Casimir inequalities for a spin-½ Heisenberg strip with four sites, three hexagons and three octagons per cell

Each cell n ∈ ℤ has spins aₙ, bₙ, cₙ and dₙ of length ½ (ħ = 1), and

H = Σₙ [aₙ·bₙ + bₙ·cₙ + bₙ·dₙ + aₙ·aₙ₊₁ + cₙ·cₙ₊₁ + dₙ·dₙ₊₁].

Bound the ground-state energy per cell, e, in exact rationals by adding angular momenta.

Bounds and percentage ranges are rounded outwards (lower ends down, upper ends up), but a fraction's decimal after ≈ is rounded to the nearest. The gap and percentages come from the printed bounds.

Averaged over n, let x = ⟨aₙ·bₙ + bₙ·cₙ + bₙ·dₙ⟩/3 and y = ⟨aₙ·aₙ₊₁ + cₙ·cₙ₊₁ + dₙ·dₙ₊₁⟩/3, so that e = 3x + 3y. A block here is two groups of spins, with one coupling inside each and one between them. The pairs in a group of total length A add up to [A(A + 1) − Σs(s + 1)]/2, and groups of lengths A ≥ B have a scalar product in [−B(A + 1), AB]. A block's lowest level, averaged over its images under the lattice's symmetries, is a linear inequality on the means, and a linear program combines these.

Single bonds give x ≥ −3/4 and y ≥ −3/4, so e ≥ −9/4 − 9/4 = −9/2 = −4.5.

Blocks of three spins:
- a₁·(b₁ + a₂) ≥ −½×(1 + 1), so x + y ≥ −1 (the last optimum had −3/2).
Then e = 3(x + y) ≥ −3. An optimal point is x = −1/2, y = −1/2.

Blocks of four spins:
- b₁·(a₁ + c₁ + d₁) ≥ −½×(3/2 + 1), so x ≥ −5/12 (was −1/2).
- a₂·(a₁ + b₂ + a₃) ≥ −½×(3/2 + 1), so x + 2y ≥ −5/4 (was −3/2).
Then e = (3/2)x + (3/2)(x + 2y) ≥ −5/8 − 15/8 = −5/2 = −2.5. An optimal point is x = −5/12, y = −5/12. Such blocks of five or six gain nothing in x and y alone.

All two-group blocks of up to six among nine consecutive spins (ordered a₁, b₁, c₁, d₁, a₂, …), with 10 unknowns, stay at −5/2.

From above, take products of blocks in which two groups at full length are coupled to their least total spin. The projection theorem gives the moments, and a bond between blocks has their product. Periods of 1 and 2 cells were searched.
- Single spins, repeated every two cells: point a₁, c₁, d₁, b₂ up and b₁, a₂, c₂, d₂ down. Then x = −1/4 and y = −1/4, so e ≤ −3/2 = −1.5.
- Pairs: nothing lower was found.
- Up to five spins, repeated every two cells: couple a₁ + c₁ + d₁ (spin 3/2) with b₁ to total spin 1, pointing up, so that, for example, ⟨a₁·b₁⟩ = −5/12, ⟨aᶻ₁⟩ = 5/12 and ⟨bᶻ₁⟩ = −1/4; likewise a₂ + c₂ + d₂ with b₂, pointing down. Then x = −5/12 and y = −25/144, so e ≤ −85/48 ≈ −1.7708.

Numerically, locally translation-invariant density matrices on 11 spins certify e ≥ −2.315 (1 s for the best cluster tried), and a matrix-product state of bond dimension 32 certifies e ≤ −2.195 (1 s). The gap between the rational bounds −5/2 and −85/48 is 0.729, about 33% of |e| ≈ 2.195. By the numerical bounds, the rational lower bound's own error is 25 to 42% of that gap.

The matrix-product state has x = −0.3735 and y = −0.3583 (uncertified). Its excess over −5/2, which includes its own error, is the sum of each inequality's slack times its multiplier:

inequality | slack | multiplier | product
x ≥ −5/12 | 0.0432 | 3/2 | 0.0648
x + 2y ≥ −5/4 | 0.1599 | 3/2 | 0.2399

These products, from the rounded means, add up to 0.3047.

With coupling J on the y bonds, e = 3x + 3Jy. Other blocks then matter too:
- a₂·(a₁ + a₃) ≥ −½×(1 + 1), so y ≥ −1/2.

J | optimal x, y | e ≥
0 to 2 | −5/12, −5/12 | −5/4 − (5/4)J
2 to 4 | −1/4, −1/2 | −3/4 − (3/2)J